Quantum Max Cut on a 2×5 grid

On 10 qubits, hᵢⱼ = (1 − SWAPᵢⱼ)/2 projects on a singlet. Bound the top eigenvalue λ of Σ hᵢⱼ over the 13 edges 1–2, 1–6, 2–3, 2–7, 3–4, 3–8, 4–5, 4–9, 5–10, 6–7, 7–8, 8–9, 9–10.

Bounds are rounded outwards (lower ones down, upper ones up). Percentages come from the printed bounds, and the share of λ that the matching achieves is rounded down.

Any state's score bounds λ from below. A maximum cut, {1,3,5,7,9} | {2,4,6,8,10}, takes every edge, and scores 13/2 as a product state. Singlets on the matching 1–6, 2–7, 3–8, 4–9, 5–10 leave 1/4 on the other edges, and score 5 + 8/4 = 7.

From above, a star of d edges has Σh ≤ (d+1)/2, so the positive parts of 2⟨h⟩ − 1 form a fractional matching. Its dual, yᵢ + yⱼ ≥ 1 with y = 1 on {2,4,6,8,10} (0 elsewhere), gives λ ≤ (13 + 5)/2 = 9.

Squares of Hermitian operators are nonnegative, and expand by h² = h and {hᵢⱼ, hᵢₖ} = (hᵢⱼ + hᵢₖ − hⱼₖ)/2. Images are under the 4 symmetries generated by (1 5)(2 4)(6 10)(7 9) and (1 6)(2 7)(3 8)(4 9)(5 10).
  (3 − 2(h₁,₂ + h₁,₆))² = 9 − 6(h₁,₂ + h₁,₆) − 2h₂,₆, weight 1, 4 images
  (2 − (h₁,₂ + h₂,₃ + h₂,₇))² = 4 − 2(h₁,₂ + h₂,₃ + h₂,₇) − 0.5(h₁,₃ + h₁,₇ + h₃,₇), weight 3, 4 images
  (2 − (h₂,₃ + h₃,₄ + h₃,₈))² = 4 − 2(h₂,₃ + h₃,₄ + h₃,₈) − 0.5(h₂,₄ + h₂,₈ + h₄,₈), weight 3, 2 images
The weighted sum is ≥ 0, with constant 4×9 + 4×3×4 + 2×3×4 = 108. Dropping non-edges, each coefficient of −h should reach 12:
  1–2, 4–5, 6–7, 9–10: 6 + 3×2 = 12
  1–6, 5–10: 2×6 = 12
  2–3, 3–4, 7–8, 8–9: 2×3×2 = 12
  2–7, 4–9: 2×3×2 = 12
  3–8: 2×3×2 = 12
So λ ≤ 108/12 = 9.

Diagonalization certifies 8.69671 ≤ λ ≤ 8.69672. Measured from the lower end, the stars are 3.5% off and these squares 3.5%. At level k of a hierarchy, a semidefinite program finds the best sum of squares of degree-k polynomials in Paulis or swaps:
  Pauli level 1 (15 moments): λ ≤ 13.0001, 49% off
  swap level 1 (193 moments): λ ≤ 8.7457, 0.56% off
  Pauli level 2 (193 moments, 0.2 s): λ ≤ 8.7023, 0.064% off
  swap level 1 plus products of two edges (553 moments, 0.5 s): λ ≤ 8.69672, <0.001% off

Uncertified ⟨h⟩ at swap level 1 (in brackets, the top eigenstate), for one edge of each symmetry class: 0.68 (0.67) on 1–2, 0.78 (0.80) on 1–6, 0.61 (0.59) on 2–3, 0.67 (0.68) on 2–7, 0.71 (0.72) on 3–8.

Total spin 5 scores 0. For each lower total spin S, the top eigenvalue, and its bound from swap level 1 with ⟨hS²⟩ = S(S+1)⟨h⟩ imposed:
  S = 4, irrep [9,1], dimension 10 − 1 = 9: x/2 ≈ 2.809, where x² − 9x + 19 = 0; bound 2.810
  S = 3, irrep [8,2], dimension 45 − 10 = 35: 5.107; bound 5.293
  S = 2, irrep [7,3], dimension 120 − 45 = 75: 6.812; bound 7.071
  S = 1, irrep [6,4], dimension 210 − 120 = 90: 7.983; bound 8.216
  S = 0, irrep [5,5], dimension 252 − 210 = 42: 8.697; bound 8.737
Only S = 0 has a bound reaching λ.

By the printed squares alone, the matching achieves 7/9 ≥ 77.7% of λ.